Effective mass along ∇x from the ground state's density, in a tetragonal lattice with space group P4/mbm

In the infinite continuum, H = −∇² + (∇²√ρ)/√ρ has ground state √ρ, where

ρ = 1 − 0.4 C₁ + 0.3 C₂
C₁ = cos z
C₂ = sin 2x sin y cos z − sin x sin 2y cos z

The coordinates are the phases of the reciprocal basis vectors, in which ∇² = ∂x² + ∂y² + 0.25∂z². For small k along ∇x the lowest band is φ|k|². Bound φ = m/m*, which is also a mean-field condensate's superfluid fraction at this density.

Bounds and percentage ranges are rounded outwards (lower limits down, upper ones up). Percentages come from the printed numbers.

For periodic u, the state √ρ exp(iκ(x + u)) has energy κ²J, where J = ⟨ρ|∇(x + u)|²⟩ is a mean over the cell. The best u is exact to order κ², so φ = min J. Subdividing the cell proves 0.13 ≤ ρ ≤ 1.87, so φ ≥ 0.13. By Cauchy–Schwarz, any conserved current also gives a lower bound. A uniform one gives φ ≥ 1/⟨1/ρ⟩ ≥ 0.86, and straight streamlines (Leggett) the mean of each line's harmonic mean, φ ≥ 0.97. At fixed x, ρ averages to 1, so no u(x) improves on φ ≤ 1.

Any u has a residual r = ∇·ρ∇(x + u), and correcting it would lower J by exactly ⟨r (−∇·ρ∇)⁻¹ r⟩. Replacing ρ there by its extremes puts the minimum between J − R/0.13 and J − R/1.87, where R = ⟨r (−∇²)⁻¹ r⟩. These 22 waves are needed, with −∇²f = tf:

wave | t | mean square
f₁ = cos 2x sin y cos z | 5.25 | 1/8
f₂ = cos x sin 2y cos z | 5.25 | 1/8
f₃ = sin x cos y | 2 | 1/4
f₄ = sin x cos y cos 2z | 3 | 1/8
f₅ = sin 2x | 4 | 1/2
f₆ = cos 2x sin y | 5 | 1/4
f₇ = sin 2x cos 2z | 5 | 1/4
f₈ = cos x sin 2y | 5 | 1/4
f₉ = cos 2x sin y cos 2z | 6 | 1/8
f₁₀ = cos x sin 2y cos 2z | 6 | 1/8
f₁₁ = sin 3x cos y | 10 | 1/4
f₁₂ = sin x cos 3y | 10 | 1/4
f₁₃ = sin 3x cos y cos 2z | 11 | 1/8
f₁₄ = sin x cos 3y cos 2z | 11 | 1/8
f₁₅ = sin 4x | 16 | 1/2
f₁₆ = sin 4x cos 2z | 17 | 1/4
f₁₇ = sin 3x cos 3y | 18 | 1/4
f₁₈ = sin 3x cos 3y cos 2z | 19 | 1/8
f₁₉ = sin 4x cos 2y | 20 | 1/4
f₂₀ = sin 2x cos 4y | 20 | 1/4
f₂₁ = sin 4x cos 2y cos 2z | 21 | 1/8
f₂₂ = sin 2x cos 4y cos 2z | 21 | 1/8

∇x·∇C₁ = 0 and ∇x·∇C₂ = 2 f₁ − f₂. So u = 0 has r = 0.6 f₁ − 0.3 f₂ and R = 0.6²×(1/8)/5.25 + 0.3²×(1/8)/5.25 ≈ 0.010714, giving 0.917 ≤ φ ≤ 0.995, which gains nothing from below. Next vary u in f₁ and f₂.

−∇·(C₁∇f₁) = (5/2) f₆ + (11/4) f₉
−∇·(C₂∇f₁) = (1/8) f₃ + (3/16) f₄ − (5/8) f₁₁ − (5/8) f₁₂ − (11/16) f₁₃ − (11/16) f₁₄ + f₁₅ + (17/16) f₁₆ + (9/8) f₁₇ + (19/16) f₁₈ − (5/4) f₁₉ − (21/16) f₂₁
−∇·(C₁∇f₂) = (5/2) f₈ + (11/4) f₁₀
−∇·(C₂∇f₂) = (1/8) f₃ + (3/16) f₄ − (1/4) f₅ − (5/16) f₇ + (5/8) f₁₁ − (5/8) f₁₂ + (11/16) f₁₃ − (11/16) f₁₄ − (9/8) f₁₇ − (19/16) f₁₈ + (5/4) f₂₀ + (21/16) f₂₂

With coefficients c₁ and c₂, J = 1 − 0.15 c₁ + 0.075 c₂ + 0.65625 c₁² + 0.65625 c₂². Near its minimum, u = 0.11 f₁ − 0.06 f₂ has J ≈ 0.9893 and
r = 0.0225 f₁ + 0.015 f₂ − 0.001875 f₃ − 0.0028125 f₄ − 0.0045 f₅ + 0.11 f₆ − 0.005625 f₇ − 0.06 f₈ + 0.121 f₉ − 0.066 f₁₀ + 0.031875 f₁₁ + 0.009375 f₁₂ + 0.0350625 f₁₃ + 0.0103125 f₁₄ − 0.033 f₁₅ − 0.0350625 f₁₆ − 0.057375 f₁₇ − 0.0605625 f₁₈ + 0.04125 f₁₉ + 0.0225 f₂₀ + 0.0433125 f₂₁ + 0.023625 f₂₂.
Then R ≈ 0.00141 (its largest parts being 43% from f₆, 22% from f₉ and 13% from f₈), so 0.978 ≤ φ ≤ 0.989. The best u has the symmetry of ∇x·∇ρ, and all such waves up to a cutoff give:

symmetrized waves in u | J ≤ | φ ≥ | φ ≤ | width/(1 − φ) | time
16 with t ≤ 5.25 | 0.9884 | 0.9826 | 0.9880 | 43% | 2 ms
36 with t ≤ 10 | 0.9879 | 0.9855 | 0.9877 | 17% | 2 ms
83 with t ≤ 17.25 | 0.9877 | 0.9861 | 0.9876 | 12% | 2 ms
187 with t ≤ 30 | 0.98736 | 0.98722 | 0.98735 | 1.0% | 5 ms
417 with t ≤ 52.25 | 0.987322 | 0.987301 | 0.987321 | 0.16% | 12 ms

So 1.012841 ≤ m*/m ≤ 1.012863. Second order in ρ − 1 gives 1 − 0.010714, which is provably too high, by 15% to 16% of 1 − φ. Along ∇z, φ lies in [0.9147, 0.9148], so that direction is heavier.

Changing the modulation gives:

ρ | second order | certified φ
1 − 0.2 C₁ + 0.15 C₂ | 0.9973 | [0.9972, 0.9973]
1 + 0.3 C₂ | 0.9893 | [0.9890, 0.9891]
1 − 0.4 C₁ | 1 | 1